Bounding an observable with 2-RDM conditions: one C–C σ bond and two C–N π bonds of glycolonitrile with its C2–C3 bond stretched to 2.40 Å

Glycolonitrile (C₂H₃NO, SMILES OCC#N, with its heavy atoms numbered from the left), with its C2–C3 bond stretched from 1.45 to 2.40 Å. Bond lengths in Å: C3–N 1.14. We keep 6 electrons in 6 atom-centred combinations of RHF/6-31G orbitals, and freeze the other 24. They are 1 = p(C2→C3), 2 = sp(C3→C2), 3 = p(C3), 4 = p(N), 5 = p′(C3), 6 = p′(N).

H = Σ h_pq E_pq + ½ Σ (pq|rs)(E_pq E_rs − δ_qr E_ps), where E_pq = a_p†a_q + b_p†b_q, and a and b annihilate up and down electrons. Our bounds are for this finite model, defined by these rounded integrals, with h_pq = h_qp, (pq|rs) = (qp|rs) = (rs|pq) and all others zero. All energies are in millihartree.
h11 = −1423, h22 = −2554, h33 = −2465, h44 = −2362, h55 = −2464, h66 = −2362, h12 = −154, h13 = 2, h14 = 2, h15 = −1, h16 = −2, h23 = 2, h24 = −2, h25 = −1, h26 = 1, h34 = −160, h56 = −161
(11|11) = 609, (11|22) = 306, (11|33) = 241, (11|44) = 162, (11|55) = 241, (11|66) = 162, (22|22) = 651, (22|33) = 558, (22|44) = 300, (22|55) = 558, (22|66) = 300, (33|33) = 629, (33|44) = 372, (33|55) = 563, (33|66) = 362, (44|44) = 751, (44|55) = 363, (44|66) = 673, (55|55) = 629, (55|66) = 372, (66|66) = 751
(12|12) = 9, (13|13) = 1, (15|15) = 1, (23|23) = 82, (24|24) = 2, (25|25) = 82, (26|26) = 2, (34|34) = 6, (35|35) = 33, (36|36) = 1, (45|45) = 1, (46|46) = 39, (56|56) = 6
(11|12) = −17, (11|23) = −1, (11|34) = −4, (11|56) = −4, (22|12) = 8, (22|13) = −1, (22|15) = 1, (22|23) = −1, (22|24) = 1, (22|34) = −17, (22|56) = −16, (33|12) = 4, (33|15) = 1, (33|23) = 2, (33|24) = 1, (33|34) = −9, (33|56) = −8, (44|14) = −1, (44|24) = 1, (44|34) = −16, (44|56) = −14, (55|12) = 4, (55|15) = 1, (55|23) = 1, (55|24) = 1, (55|34) = −9, (55|56) = −9, (66|14) = −1, (66|16) = 1, (66|24) = 1, (66|34) = −14, (66|56) = −15
(12|23) = −1, (13|23) = 4, (14|23) = 1, (15|25) = 4, (16|25) = 1, (23|24) = −9, (25|26) = −9, (25|35) = 1, (34|56) = 4, (35|46) = 5, (36|45) = 1, (36|46) = −1, (45|46) = −1

We want two-sided bounds on A = E21, the bond order between p(C2→C3) and sp(C3→C2), in the lowest singlet. Which conditions matter for it? The variational 2-RDM (two-electron reduced density matrix) lower bound, or bootstrap, is a semidefinite program. Its unknowns are the one- and two-body moments (expectation values), and it minimizes ⟨H⟩ under conditions that the true state meets. The moments that it finds, the minimizer, need not be those of any state. They can be taken real, and averaged over spin rotations. We start with the sum rules ⟨N⟩ = 6, ⟨E_pq N⟩ = 6⟨E_pq⟩ and ⟨S²⟩ = 0, and with ⟨O†O⟩ ≥ 0 for every O that removes two electrons (the P condition), adds two (Q) or moves one (G). To bound A, we minimize ⟨A⟩ or ⟨−A⟩ instead, with the ceiling ⟨H⟩ ≤ −9046.48, which is just above the energy of CI with a fixed number of electrons in each group of orbitals (2 in {1,2}, 2 in {3,4}, 2 in {5,6}). We build several such CI states with the help of the exact eigenvector, and pick one with a small error. At each step we try further conditions, going on to larger ones, up to a limit, if none gains much. We shortlist them by their results, and from that list keep the cheapest that narrows the range at least three quarters as much as the best. Tables also give the gain in the energy bound.

For orbital 1, say, α1 = a1†a1, β1 = b1†b1, α1′ = 1 − α1, n1 = E11, m1 = 2 − n1, q1 = n1 − 1, S1 is its spin, and s1 projects on single occupation. A configuration lists the number of electrons in each orbital. We compare with a trial state, here the lowest singlet eigenvector, at −9048.812. Its main configurations, with their weights rounded down, are 111111 23.1%, 021111 16.3%, 110211 6.7%, 111102 6.7%, 020211 6.5%, 021102 6.5%. Numbers are computed in floating point unless they are called proved. Proved bounds are rounded outwards. Unproved energies and gains can be off by 1 in their last digit, as we round them so that they add up. Working uses the printed numbers, an expectation value given without working uses the unrounded moments, and a 0 may be a small number rounded.

The trial state has ⟨A⟩ = 0.8638. Adding λA to H, made Hermitian, would change its energy by λ⟨A⟩ − ½χλ² to second order, with χ = 0.33 per hartree. So actual states with a small extra energy g can shift ⟨A⟩ by about √(2χg). P, Q and G bound the energy by −9059.683, which is g = 13.203 below the ceiling, and that suggests a range of ±0.0933. Diagonalizing H + λA for all λ shows that actual singlet states within that g shift it by −0.1067 and +0.0786 at most.

Step 1. The range is 0.7310 to 0.9356, a width of 0.2046. We always look at the end that is further from the trial state's value. Here that is the lower end, the minimizer of ⟨A⟩. We show a few of the moments, rounded, in units of 10⁻³. We mostly pick ones that differ a lot from the trial state's, or that A or a test below depends on.
moment | meaning | trial state | minimizer
q1 | excess electrons in p(C2→C3) | −381 | −455
q2 | excess electrons in sp(C3→C2) | 378 | 477
s2 | sp(C3→C2) singly occupied | 545 | 474
q1q2 | excess electrons in p(C2→C3) times excess electrons in sp(C3→C2) | −452 | −492
S2·S3 | spin correlation of sp(C3→C2) and p(C3) | 32 | 51
E21 | an electron from p(C2→C3) to sp(C3→C2) | 864 | 731
E32² | a pair from sp(C3→C2) to p(C3) | −17 | −80
Against the trial state, the minimizer changes the terms of H that move no electrons by −45.53. Among the others, it saves most on moving a pair from sp(C3→C2) to p(C3) (−5.15), then a pair from sp(C3→C2) to p′(C3) (−5.09).

In the first two steps we search separately for broken equations ⟨[H, E_pq]⟩ = 0, and may reserve a numbered test for one of them, even if other kinds of test promise more. To find the other numbered tests, we scan thousands of simple inequalities at the minimizer, and pick a few that it breaks, favouring short ones with a large estimated gain.

(1) An eigenstate's energy doesn't change to first order when sp(C3→C2) is rotated into p(C2→C3), so ⟨[H, E12]⟩ = 0. We write out the commutator's largest terms, with the moments as plain numbers, and add the others last.
⟨[H, E12]⟩ = ⟨506 E21 − 327 E21n2 − 285 E21m1 − 154.5 q2 + 154.5 q1 − 81 E31E23 − 81 E51E25 + …⟩ = 506(0.731) − 327(0.6519) − 285(0.6466) − 154.5(0.4769) + 154.5(−0.4551) − 81(−0.2845) − 81(−0.2829) + 37.52 ≈ −88.08, which is impossible.

(2) W = 5 S1·S2 − 3 S2·S3 vanishes unless sp(C3→C2) has an unpaired electron. If only orbital 1 has one too, W ≥ −15/4, and if only 3 has, W ≥ −¾. If both have, W is ½ in the quartet and −4 or 3 in the doublets. So W ≥ −4 s2.
⟨4 s2 + 5 S1·S2 − 3 S2·S3⟩ = 4(474) + 5(−361) − 3(51) = −62, which is impossible. The trial state gives 83.

Erdahl's T1 condition is ⟨O†O + OO†⟩ ≥ 0 for any sum O of products of three annihilators. The three-body terms cancel.
(3) This tests the amplitude for moving two electrons from p(C2→C3) and sp(C3→C2) to p(N) with the T1 operators u = a1b1a2, v = a1a4b4 and w = a1a6b6, writing (u,v) for ⟨u†v + vu†⟩.
(u,u) = ⟨α1β1α2 + α1′β1′α2′⟩ = ⟨½ − ½ s1 + ½ q1q2⟩ = 500 − ½(530) + ½(−492) = −11, which is already impossible
(v,v) = ⟨α1α4β4 + α1′α4′β4′⟩ = ⟨½ − ½ s4 + ½ q1q4⟩ = 500 − ½(642) + ½(−63) = 147.5
(w,w) = ⟨α1α6β6 + α1′α6′β6′⟩ = ⟨½ − ½ s6 + ½ q1q6⟩ = 500 − ½(643) + ½(−63) = 147
(u,v) = ⟨−a4†b4†b1a2⟩ = ⟨−½ E41E42⟩ = −½(−55) = 27.5
(u,w) = ⟨−a6†b6†b1a2⟩ = ⟨−½ E61E62⟩ = −½(−54) = 27
(v,w) = ⟨a6†b6†b4a4⟩ = ⟨½ E64²⟩ = ½(5) = 2.5
For O = 9u − v − w, (O,O) = 81(−11) + 147.5 + 147 − 18(27.5) − 18(27) + 2(2.5) = −1572.5, which is impossible. The trial state gives 261.

T2 is like T1, but for products of a creator followed by two annihilators. T2′ extends T2 by letting each of its two squares add its own single annihilators, on any of the same orbitals, to O. Braces limit O to some orbitals. Three sets in braces give the orbitals for each of O's three factors. Doublet or quartet limits O to that spin. We can ask that a few orbitals have a positive reduced density matrix, with only the electron numbers and spins that the other orbitals can complete. Its higher moments are new unknowns, shared with any other condition on those orbitals. The Brillouin conditions are ⟨[H, E_pq]⟩ = 0, which holds in any eigenstate.
A condition's cost is its number of Lagrange multipliers: one for an equation or inequality, and r(r + 1)/2 for each spin block with r rows, which makes 2034 for P, Q and G.
To search for good orbitals for a type of condition, we estimate the gains of many choices for the end that we look at, solve with up to three of the most promising, and list the best for that end. Other candidates may just take the orbitals of a numbered test. In all we solve with 16 conditions, and list 10.
condition | cost | energy gain | least ⟨A⟩ | greatest ⟨A⟩ | width
(1) alone | 1 | 0.000 | 0.7552 | 0.8941 | 0.1389
(3) with any coefficients | 6 | 1.710 | 0.7506 | 0.9333 | 0.1827
Brillouin conditions | 15 | 0.000 | 0.7556 | 0.8883 | 0.1327
T1 on {1,2,4} | 37 | 0.837 | 0.7454 | 0.9345 | 0.1891
T1 on {1}{1,4,6}{2,4,6} | 72 | 1.711 | 0.7506 | 0.9331 | 0.1825
density matrix of {1,2,3} | 105 | 1.747 | 0.7490 | 0.9319 | 0.1829
(2) for every choice of orbitals | 120 | 0.000 | 0.7330 | 0.9356 | 0.2026
T2 on {2,5,6}†{1}{1,2,5} | 141 | 0.840 | 0.7396 | 0.9336 | 0.1940
quartet T2 on {2,3,4}†{1,3,4}{2,3,4} | 171 | 1.539 | 0.7447 | 0.9323 | 0.1876
T2′ on {1}†{1,4}{2,3,4} | 205 | 0.156 | 0.7339 | 0.9354 | 0.2015
The Brillouin conditions close 0% of the energy gap, but 35% of the range. We keep (1) alone.

Step 2. We look at the lower end, the minimizer of ⟨A⟩.
moment | meaning | trial state | minimizer
q1 | excess electrons in p(C2→C3) | −381 | −292
s1 | p(C2→C3) singly occupied | 545 | 667
S1·S5 | spin correlation of p(C2→C3) and p′(C3) | −36 | −70
E21 | an electron from p(C2→C3) to sp(C3→C2) | 864 | 755
E32² | a pair from sp(C3→C2) to p(C3) | −17 | −68

(4) An odd number of electrons in p(C2→C3), p′(C3) and p′(N) leaves a net spin. With Y = q1 − q5 − q6 and T = S1 + S5 + S6, Y + 2Tz is odd, so its square is at least 1, and averaging over rotations gives 3Y² + 4T² ≥ 3.
⟨Y²⟩ = ⟨3 − s1 − s5 − s6 − 2 q1q5 − 2 q1q6 + 2 q5q6⟩ = 3000 − 667 − 643 − 651 − 2(56) − 2(−45) + 2(−351) = 315
⟨T²⟩ = ⟨¾ s1 + ¾ s5 + ¾ s6 + 2 S1·S5 + 2 S1·S6 + 2 S5·S6⟩ = ¾(667) + ¾(643) + ¾(651) + 2(−70) + 2(49) + 2(−471) ≈ 487
⟨3Y² + 4T² − 3⟩ = 3(315) + 4(487) − 3000 = −107, which is impossible. The trial state gives 49.

(5) This tests the amplitude for moving two electrons from p(C3) and p(N) to p′(C3) and p′(N) with the T2 operators u = b1†a3a4 and v = b1†a5a6.
(u,u) = ⟨β1′α3α4 + β1α3′α4′⟩ = ⟨¼ − ¼ q1q3 − ¼ q1q4 + ¼ q3q4 + ⅓ S1·S3 + ⅓ S1·S4 + ⅓ S3·S4⟩ = 250 − ¼(55) − ¼(−45) + ¼(−352) + ⅓(−69) + ⅓(49) + ⅓(−471) ≈ −4.2, which is already impossible
(v,v) = ⟨β1′α5α6 + β1α5′α6′⟩ = ⟨¼ − ¼ q1q5 − ¼ q1q6 + ¼ q5q6 + ⅓ S1·S5 + ⅓ S1·S6 + ⅓ S5·S6⟩ = 250 − ¼(56) − ¼(−45) + ¼(−351) + ⅓(−70) + ⅓(49) + ⅓(−471) = −4.5, which is already impossible
(u,v) = ⟨a5†a6†a4a3⟩ = ⟨⅙ E53E64 − ⅙ E63E54⟩ = ⅙(−5) − ⅙(2) ≈ −1.2
For O = u + v, (O,O) = −4.2 + (−4.5) + 2(−1.2) = −11.1, which is impossible. The trial state gives 1.8.

We solve with 17 conditions, and list 9.
condition | cost | energy gain | least ⟨A⟩ | greatest ⟨A⟩ | width
(4) alone | 1 | 0.000 | 0.7558 | 0.8941 | 0.1383
(5) with any coefficients | 3 | 0.240 | 0.7629 | 0.8941 | 0.1312
Brillouin conditions | 15 | 0.000 | 0.7556 | 0.8883 | 0.1327
T2 on {1}†{3,5}{4,6} | 46 | 0.249 | 0.7629 | 0.8937 | 0.1308
T1 on {1,3}{1,4}{2,4} | 88 | 1.677 | 0.7737 | 0.8933 | 0.1196
density matrix of {1,5,6} | 105 | 0.777 | 0.7651 | 0.8940 | 0.1289
T2′ on {5,6}†{1}{1,2} | 108 | 0.546 | 0.7615 | 0.8933 | 0.1318
quartet T2 on {1,2,3,4} | 300 | 1.794 | 0.7700 | 0.8920 | 0.1220
T2 on {3,4}†{1,2}{1,3,4} | 308 | 0.657 | 0.7632 | 0.8933 | 0.1301
The Brillouin conditions close 0% of the energy gap, and 4% of the range. We keep T1 on {1,3}{1,4}{2,4}.

Step 3. We look at the lower end, the minimizer of ⟨A⟩. The unit is now 10⁻⁴.
moment | meaning | trial state | minimizer
s1 | p(C2→C3) singly occupied | 5451 | 6686
S1·S3 | spin correlation of p(C2→C3) and p(C3) | −361 | −780
S2·S5 | spin correlation of sp(C3→C2) and p′(C3) | 320 | 660
E21 | an electron from p(C2→C3) to sp(C3→C2) | 8638 | 7737
E52² | a pair from sp(C3→C2) to p′(C3) | −168 | −518

(6) This tests the spins and occupations of sp(C3→C2), p′(C3) and p′(N) with the T1 operators u = b2a5a6, v = a2b5a6 and w = a2a5b6.
(u,u) = ⟨β2α5α6 + β2′α5′α6′⟩ = ⟨¼ + ¼ q2q5 + ¼ q2q6 + ¼ q5q6 − ⅓ S2·S5 − ⅓ S2·S6 + ⅓ S5·S6⟩ = −10, which is already impossible
(v,v) = ⟨α2β5α6 + α2′β5′α6′⟩ = ⟨¼ + ¼ q2q5 + ¼ q2q6 + ¼ q5q6 − ⅓ S2·S5 + ⅓ S2·S6 − ⅓ S5·S6⟩ = 2707
(w,w) = ⟨α2α5β6 + α2′α5′β6′⟩ = ⟨¼ + ¼ q2q5 + ¼ q2q6 + ¼ q5q6 + ⅓ S2·S5 − ⅓ S2·S6 − ⅓ S5·S6⟩ = 3569
(u,v) = ⟨−a2†b5†b2a5⟩ = ⟨⅔ S2·S5⟩ = 440
(u,w) = ⟨−a2†b6†b2a6⟩ = ⟨⅔ S2·S6⟩ = −423
(v,w) = ⟨−a5†b6†b5a6⟩ = ⟨⅔ S5·S6⟩ = −3140
For O = 5u − 3v − 2w, (O,O) = 25(−10) + 9(2707) + 4(3569) − 30(440) − 20(−423) + 12(−3140) = −4031, which is impossible. The trial state gives 1812.

(7) This tests the amplitude for moving two electrons from p(C2→C3) and sp(C3→C2) to p′(N) with the T2 operators u = b5†a5a6, v = b6†a1a2 and w = b2†a2a6.
(u,u) = ⟨α5β5′α6 + α5′β5α6′⟩ = ⟨½ s5 + ⅔ S5·S6⟩ = ½(6331) + ⅔(−4710) = 25.5
(v,v) = ⟨α1α2β6′ + α1′α2′β6⟩ = ⟨¼ + ¼ q1q2 − ¼ q1q6 − ¼ q2q6 + ⅓ S1·S2 + ⅓ S1·S6 + ⅓ S2·S6⟩ = 2500 + ¼(−3293) − ¼(−450) − ¼(423) + ⅓(−4750) + ⅓(483) + ⅓(−635) = 49.5
(w,w) = ⟨α2β2′α6 + α2′β2α6′⟩ = ⟨½ s2 + ⅔ S2·S6⟩ = ½(6482) + ⅔(−635) ≈ 2818
(u,v) = 0
(u,w) = ⟨−a2†b5†b2a5⟩ = ⟨⅔ S2·S5⟩ = ⅔(660) = 440
(v,w) = ⟨a6†b6†b2a1⟩ = ⟨½ E61E62⟩ = ½(−631) = −315.5
For O = 5u − 3v − w, (O,O) = 25(25.5) + 9(49.5) + 2818 − 30(0) − 10(440) + 6(−315.5) = −2392, which is impossible. The trial state gives 1547.

We solve with 15 conditions, and list 8.
condition | cost | energy gain | least ⟨A⟩ | greatest ⟨A⟩ | width
(7) alone | 1 | 0.245 | 0.7768 | 0.8933 | 0.1165
T1 on {2}{5}{6} | 4 | 0.335 | 0.7781 | 0.8932 | 0.1151
(7) with any coefficients | 6 | 0.396 | 0.7769 | 0.8932 | 0.1163
Brillouin conditions | 15 | 0.000 | 0.7741 | 0.8875 | 0.1134
quartet T2 on {2,5,6} | 45 | 0.103 | 0.7759 | 0.8933 | 0.1174
(6) for every choice of orbitals | 120 | 0.361 | 0.7778 | 0.8931 | 0.1153
T1 on {1,2,5,6} | 220 | 2.578 | 0.7936 | 0.8909 | 0.0973
T2′ on {2,5,6}†{2,5}{2,6} | 423 | 0.843 | 0.7834 | 0.8931 | 0.1097
We keep T1 on {1,2,5,6}.

Step 4. We look at the lower end, the minimizer of ⟨A⟩.
moment | meaning | trial state | minimizer
s1 | p(C2→C3) singly occupied | 5451 | 6485
s2 | sp(C3→C2) singly occupied | 5451 | 6456
E21 | an electron from p(C2→C3) to sp(C3→C2) | 8638 | 7936
E32² | a pair from sp(C3→C2) to p(C3) | −168 | −376
E63E54 | electrons from p(C3) to p′(N) and from p(N) to p′(C3) | 265 | 600

(8) This tests the amplitude for moving two electrons from p(C3) and p(N) to p′(C3) and p′(N) with the T2 operators u = b1†a3a4, v = b1†a5a6 and w = b1†a1a2.
(u,u) = ⟨β1′α3α4 + β1α3′α4′⟩ = ⟨¼ − ¼ q1q3 − ¼ q1q4 + ¼ q3q4 + ⅓ S1·S3 + ⅓ S1·S4 + ⅓ S3·S4⟩ = 22
(v,v) = ⟨β1′α5α6 + β1α5′α6′⟩ = ⟨¼ − ¼ q1q5 − ¼ q1q6 + ¼ q5q6 + ⅓ S1·S5 + ⅓ S1·S6 + ⅓ S5·S6⟩ = 31
(w,w) = ⟨α1β1′α2 + α1′β1α2′⟩ = ⟨½ s1 + ⅔ S1·S2⟩ = 147
(u,v) = ⟨a5†a6†a4a3⟩ = ⟨⅙ E53E64 − ⅙ E63E54⟩ = −36
(u,w) = ⟨a3†a4†a2a1⟩ = ⟨⅙ E31E42 − ⅙ E41E32⟩ = 27
(v,w) = ⟨a5†a6†a2a1⟩ = ⟨⅙ E51E62 − ⅙ E61E52⟩ = 26
For O = 3u + 3v − w, (O,O) = 9(22) + 9(31) + 147 + 18(−36) − 6(27) − 6(26) = −342, which is impossible. The trial state gives 92.

We solve with 28 conditions, and list 10. From a long list like this one we also drop some at random, but never the best of all for that end.
condition | cost | energy gain | least ⟨A⟩ | greatest ⟨A⟩ | width
Brillouin conditions | 15 | 0.001 | 0.7939 | 0.8858 | 0.0919
doublet T1 on {1,2,3,4} | 210 | 1.172 | 0.8012 | 0.8896 | 0.0884
T2 on {1}†{1,3,5}{2,4,6} | 216 | 0.097 | 0.7951 | 0.8908 | 0.0957
T2′ on {2,3,4} | 606 | 0.015 | 0.7951 | 0.8909 | 0.0958
doublet T2 on {2,3,4}†{1,2}{1,2,3,4} | 666 | 0.934 | 0.7992 | 0.8902 | 0.0910
T2 on {2,3,4}†{1,2}{1,3,4} | 681 | 0.566 | 0.7976 | 0.8905 | 0.0929
density matrix of {2,3,4,5} | 860 | 1.969 | 0.8068 | 0.8888 | 0.0820
doublet T1 | 2485 | 3.144 | 0.8131 | 0.8874 | 0.0743
all of T1 | 2695 | 3.144 | 0.8131 | 0.8874 | 0.0743
quartet T2 | 4095 | 2.762 | 0.8095 | 0.8878 | 0.0783
We keep doublet T1.

Step 5. We look at the lower end, the minimizer of ⟨A⟩.
moment | meaning | trial state | minimizer
s1 | p(C2→C3) singly occupied | 5451 | 6319
s2 | sp(C3→C2) singly occupied | 5451 | 6313
E21 | an electron from p(C2→C3) to sp(C3→C2) | 8638 | 8131
E21² | a pair from p(C2→C3) to sp(C3→C2) | 2444 | 1798
E52² | a pair from sp(C3→C2) to p′(C3) | −168 | −224

Three-positivity is ⟨O†O⟩ ≥ 0 for every O with terms of degree one and three, with the three-body moments as new unknowns. A triangle inequality says that the probabilities of an occupation pattern on three spin orbitals and of its opposite have a nonnegative sum. The stability condition is ⟨[O†, [H, O]]⟩ ≥ 0 for every combination O of the E_pq, which keeps N and S and so can't lower the energy.
We solve with 12 conditions, and list 9.
condition | cost | energy gain | least ⟨A⟩ | greatest ⟨A⟩ | width
Brillouin conditions | 15 | 0.000 | 0.8135 | 0.8838 | 0.0703
all triangle inequalities | 440 | 0.000 | 0.8131 | 0.8874 | 0.0743
stability condition | 666 | 0.000 | 0.8131 | 0.8874 | 0.0743
T1 on {1,2,3,4,5} | 875 | 0.000 | 0.8131 | 0.8874 | 0.0743
density matrices of {1,3,4,6} and {2,3,4,6} | 1720 | 1.192 | 0.8202 | 0.8857 | 0.0655
all of T1 | 2695 | 0.000 | 0.8131 | 0.8874 | 0.0743
three-positivity on {2,3,4,6} | 5732 | 0.944 | 0.8179 | 0.8860 | 0.0681
T2′ on {2,3,4,5,6}†{2,3,4,6}{2,3,5,6} | 9150 | 1.669 | 0.8246 | 0.8851 | 0.0605
T2 on {1,2,3,4,5,6}†{2,3,4,5,6}{2,3,4,5,6} | 13155 | 1.306 | 0.8208 | 0.8856 | 0.0648
We keep T2′ on {2,3,4,5,6}†{2,3,4,6}{2,3,5,6}.

In one more step we solve with 14 conditions, but the one that we would keep narrows the range by only 5%. We stop without it.

For comparison, we add whole conditions to P, Q and G in place of ours.
condition | cost | energy gap | width | width with the Brillouin conditions too
all of T1 | 2695 | 3.472 | 0.1242 | 0.0703
all of T2′ | 30201 | 0.955 | 0.0932 | 0.0510

For the conditions that we kept, the Lagrange multipliers write A and −A as constants plus terms with nonnegative expectation values (sum-of-squares certificates, too long to print). Rounding them and the trial state, checking in exact arithmetic and rounding the result outwards proves 0.8245 ≤ ⟨A⟩ ≤ 0.8851.